Energy bounds for the spin-½ Heisenberg–XX chain with random bonds

An infinite chain has spins Sₙ of length ½ (ħ = 1). A bond of type A adds Sₙ·Sₙ₊₁ to H, and one of type B adds 0.5 (SˣₙSˣₙ₊₁ + SʸₙSʸₙ₊₁). Each bond is independently A with probability 1/3. Bound the ground-state energy per site, e.

Bounds are rounded outwards (lower ones down, upper ones up). Gaps and percentages come from the printed numbers.

Share each term equally among the windows of three spins that hold it. H is the sum of the windows' operators, so e is at least the mean of their lowest levels.

bonds | frequency | operator | lowest level
AA | 1/9 | 0.5 S₁·S₂ + 0.5 S₂·S₃ | −0.5
AB | 2/9 | 0.5 S₁·S₂ + 0.25 (Sˣ₂Sˣ₃ + Sʸ₂Sʸ₃) | −0.3906
BA | 2/9 | 0.25 (Sˣ₁Sˣ₂ + Sʸ₁Sʸ₂) + 0.5 S₂·S₃ | −0.3906
BB | 4/9 | 0.25 (Sˣ₁Sˣ₂ + Sʸ₁Sʸ₂) + 0.25 (Sˣ₂Sˣ₃ + Sʸ₂Sʸ₃) | −√2/8 ≈ −0.1768

So e ≥ −0.3078.

On four spins equal shares give −0.3155. Shares may depend on the word, if they still add up along the chain. These optimized and rounded ones do better:

bonds | frequency | operator | lowest level
AAA | 1/27 | 0.3 S₁·S₂ + 0.4 S₂·S₃ + 0.3 S₃·S₄ | −(5 + 2√7)/20 ≈ −0.5146
AAB | 2/27 | 0.3 S₁·S₂ + 0.6 S₂·S₃ + 0.2 (Sˣ₃Sˣ₄ + Sʸ₃Sʸ₄) | −0.5276
ABA | 2/27 | 0.1 S₁·S₂ + 0.1 (Sˣ₂Sˣ₃ + Sʸ₂Sʸ₃) + 0.1 S₃·S₄ | −0.1562
ABB | 4/27 | 0.1 S₁·S₂ + 0.2 (Sˣ₂Sˣ₃ + Sʸ₂Sʸ₃) + 0.1 (Sˣ₃Sˣ₄ + Sʸ₃Sʸ₄) | −0.1563
BAA | 2/27 | 0.2 (Sˣ₁Sˣ₂ + Sʸ₁Sʸ₂) + 0.6 S₂·S₃ + 0.3 S₃·S₄ | −0.5276
BAB | 4/27 | 0.2 (Sˣ₁Sˣ₂ + Sʸ₁Sʸ₂) + 0.8 S₂·S₃ + 0.2 (Sˣ₃Sˣ₄ + Sʸ₃Sʸ₄) | −0.6250
BBA | 4/27 | 0.1 (Sˣ₁Sˣ₂ + Sʸ₁Sʸ₂) + 0.2 (Sˣ₂Sˣ₃ + Sʸ₂Sʸ₃) + 0.1 S₃·S₄ | −0.1563
BBB | 8/27 | 0.1 (Sˣ₁Sˣ₂ + Sʸ₁Sʸ₂) + 0.3 (Sˣ₂Sˣ₃ + Sʸ₂Sʸ₃) + 0.1 (Sˣ₃Sˣ₄ + Sʸ₃Sʸ₄) | −√13/20 ≈ −0.1803

So e ≥ −0.3012.

From above, cut the chain into blocks in symmetrized ground states, so that cut bonds average to zero. For example, open blocks have ground energies −0.750 for A, −0.250 for B, −1.616 for AAA, −1.185 for AAB, −1.516 for ABA, −1.025 for ABB, −0.873 for BAB and −0.559 for BBB. Cuts chosen from left to right, each after seeing the bonds of the longest allowed block and the next bond, give e ≤ −0.237 for blocks of up to 2 spins, −0.260 for 4, −0.266 for 6, −0.269 for 8 and −0.271 for 10.

In the optimized lower bounds below, each window may pass to the next any operator on their common spins, which can beat the shares printed above. A gap is the distance to −0.271, as a fraction of |e| ≈ 0.271.

spins | words | equal shares | gap | optimized | gap | time
3 | 4 | −0.3078 | 14% | −0.3078 | 14% | 0.1 s
4 | 8 | −0.3155 | 16% | −0.300 | 11% | 0.5 s
5 | 16 | −0.296 | 9.2% | −0.286 | 5.5% | 2 s
6 | 32 | −0.298 | 10% | −0.284 | 4.8% | 14 s

Hence −0.284 ≤ e ≤ −0.271. The lower bound comes from the optimized windows of six spins in this table, by a separate certificate that is not printed. As an uncertified estimate, a matrix-product state on a typical sample of 1500 bonds has −0.276 per site, which suggests that roughly 38% of this gap is the upper bound's.